SU(2) electrons at fillings 2/5, 9/10 and 4/3 of the n = 1 Landau level, with bare Coulomb repulsion

Electrons with two degenerate flavours on the infinite plane are confined to the n = 1 Landau level, with ν particles per flux quantum. Lengths are in magnetic lengths ℓ, and energies in e²/ℓ. The pair potential is v(r) = 1/r, with transform v̂(k) = 2π/k. The level's form factor is F = 1 − (1/2)x, with x = k². We bound ε, the least interaction energy per particle less the uniform mean field, over all flavour states, in this projected model.

Bounds are rounded outwards: lower ones and their terms down, and upper ones (the trial states' energies) up. Gaps and percentages come from the printed numbers.

The guiding centres Rⱼ have a structure factor s = ⟨|Σⱼ exp(ik·Rⱼ)|²⟩/N ≥ 0, averaged over angles and without the mean density's peak. Write x = k² and [f] = ∫s f exp(−x/2) dx. A particle has on average aₘ = 2ν − 2(−1)ᵐ + [Lₘ] ≥ 0 partners of relative angular momentum m, with Laguerre's Lₘ(x). Swapping a pair's flavours gives −(−1)ᵐ, so the SU(2) generators' structure factor, also nonnegative, has moments [Lₘ]′ = 3 − (3/2)aₘ for even m and −3 + (1/2)aₘ for odd m. Pairs of holes can't be negative in number either, so aₘ ≥ 12 − 12/ν for odd m and 4 − 4/ν for even m. With U = (1 − (1/2)x)²/(2√x), ε = ε₀ + [U]/2, where ε₀ = −½∫U exp(−x/2) dx = −0.469993, rounded down. Since s ≥ 0, any W ≤ U has [W] ≤ [U], and any Y ≥ 0 has [Y] ≥ 0. A certificate is a W whose moment the constraints bound from below. Interval arithmetic proves each inequality for all x > 0.

ν = 2/5.
W = 0.0987L₀ − 0.00005L₁ + 0.09595L₂ + 0.01215L₃ = 0.20675 − 0.2283x + 0.1324x²/2 − 0.01215x³/6 ≤ U
Y = 0.0002L₀ − 0.0001L₁ + 0.0001L₂ − 0.0001L₃ = 0.0001 + 0.0002x − 0.0002x²/2 + 0.0001x³/6 ≥ 0

x | 0.5 | 1 | 2.2 | 4 | 9.2 | 15
U | 0.3977 | 0.1250 | 0.0034 | 0.2500 | 2.136 | 5.454
W | 0.1089 | 0.0426 | 0.0033 | 0.2232 | 2.133 | 4.843
Y | 0.0002 | 0.0002 | 0.0002 | 0.0004 | 0.0065 | 0.0369

So [W] − [Y]′ = 0.3636 − 0.4135ν + 0.099a₀ + 0.0961a₂ + 0.0122a₃, and ε ≥ −0.47000 + 0.09910 = −0.37090.

ν = 9/10.
W = 0.06528L₀ − 0.000005L₁ + 0.065635L₂ − 0.000005L₃ − 0.000015L₄ + 0.000445L₅ = 0.131335 − 0.133415x + 0.06998x²/2 − 0.004385x³/6 + 0.00221x⁴/24 − 0.000445x⁵/120 ≤ U
Y = 0.00002L₀ − 0.00001L₁ + 0.00001L₂ − 0.00001L₃ + 0.00001L₄ − 0.00001L₅ = 0.00001 + 0.00003x − 0.00006x²/2 + 0.00007x³/6 − 0.00004x⁴/24 + 0.00001x⁵/120 ≥ 0

x | 0.5 | 1 | 1.4 | 2 | 4 | 7.5 | 10 | 16.7
U | 0.3977 | 0.1250 | 0.0380 | 0 | 0.2500 | 1.381 | 2.530 | 6.610
W | 0.0733 | 0.0323 | 0.0115 | −0.00003 | 0.1305 | 0.9939 | 2.115 | 6.603
Y | 0.00002 | 0.00002 | 0.00002 | 0.00002 | 0.0001 | 0.0002 | 0.0006 | 0.0251

So [W] − [Y]′ = 0.26072 − 0.26267ν + 0.06531a₀ + 0.06565a₂ + 0.00045a₅, and ε ≥ −0.47000 + 0.01215 = −0.45785.

ν = 4/3.
W = 0.091L₀ + 0.089L₂ + 0.008L₃ = 0.188 − 0.202x + 0.113x²/2 − 0.008x³/6 ≤ U

x | 0.5 | 1 | 2.1 | 4 | 7 | 12.7
U | 0.3977 | 0.1250 | 0.0009 | 0.2500 | 1.181 | 4.016
W | 0.1010 | 0.0412 | 0.0006 | 0.1987 | 1.085 | 4.004

So [W] ≥ 0.04666 + 0.091(a₀ − 1) + 0.089(a₂ − 1) + 0.008(a₃ − 3), and ε ≥ −0.47000 + 0.02333 = −0.44667.

Upper bounds come from Hartree–Fock states with full flavours and one partly filled. Uniform occupation f of a flavour gives its particles fε₀.

State | ν = 2/5 | ν = 9/10 | ν = 4/3
uniform occupation | −0.1879 | −0.4229 | −0.3916
stripes | −0.3232 (period 5.1) | −0.4391 (period 6.8) | −0.4284 (period 5.1)
triangular Wigner crystal | −0.3263 | −0.4431 (of holes) | −0.4316
triangular crystal of 2-particle bubbles | −0.3322 | −0.4317 (of holes) | −0.4306
triangular crystal of 3-particle bubbles | −0.3146 | – | −0.4227

Optimized lower bounds follow, first from the pair constraints up to a given m, and last with one group of them left out.

Constraints | ν = 2/5 | ν = 9/10 | ν = 4/3 | Time
s ≥ 0 alone | −0.4700 | −0.4700 | −0.4700 | –
m ≤ 1 | −0.4700 | −0.4700 | −0.4700 | 0.05 s
m ≤ 3 | −0.3700 | −0.4614 | −0.4466 | 0.07 s
m ≤ 5 | −0.3698 | −0.4578 | −0.4466 | 0.1 s
m ≤ 7 | −0.3696 | −0.4578 | −0.4465 | 0.1 s
m ≤ 11 | −0.3695 | −0.4578 | −0.4465 | 0.1 s
m ≤ 15 | −0.3695 | −0.4578 | −0.4465 | 0.2 s
m ≤ 19 | −0.3695 | −0.4578 | −0.4465 | 0.3 s
m ≤ 19 without aₘ ≥ 0 | −0.4700 | −0.4700 | −0.4465 | –
m ≤ 19 without the flavour channel | −0.3695 | −0.4578 | −0.4465 | –
m ≤ 19 without hole pairs | – | – | −0.4700 | –

With gaps relative to the best trial energy:
At ν = 2/5, −0.3695 ≤ ε ≤ −0.3322 (11%); at maximal polarization, the pair constraints of the one partly filled flavour give ε ≥ −0.3691.
At ν = 9/10, −0.4578 ≤ ε ≤ −0.4431 (3.3%); at maximal polarization, the pair constraints of the one partly filled flavour give ε ≥ −0.4438.
At ν = 4/3, −0.4465 ≤ ε ≤ −0.4316 (3.5%); at maximal polarization, the pair constraints of the one partly filled flavour give ε ≥ −0.4412.

The first amplitudes at the relaxations' optima are uncertified, and 0 means under 0.0005.

m | 0 | 1 | 2 | 3 | 4 | 5 | 6 | 7
pseudopotential Vₘ | 0.609 | 0.415 | 0.450 | 0.315 | 0.264 | 0.232 | 0.210 | 0.194
ν = 2/5: aₘ with pair constraints | 0 | 0.59 | 0 | 0 | 0 | 5.33 | 1.18 | 0
in the best trial state | 0 | 1.14 | 0 | 0.86 | 0 | 1.68 | 0 | 2.07
ν = 9/10: aₘ with pair constraints | 0 | 3.55 | 0 | 2.24 | 3.17 | 0 | 1.30 | 5.66
in the best trial state | 0 | 3.56 | 0 | 3.56 | 0 | 3.56 | 0 | 3.56
ν = 4/3: aₘ with pair constraints | 1.00 | 4.18 | 1.00 | 3.00 | 2.78 | 4.01 | 1.00 | 3.88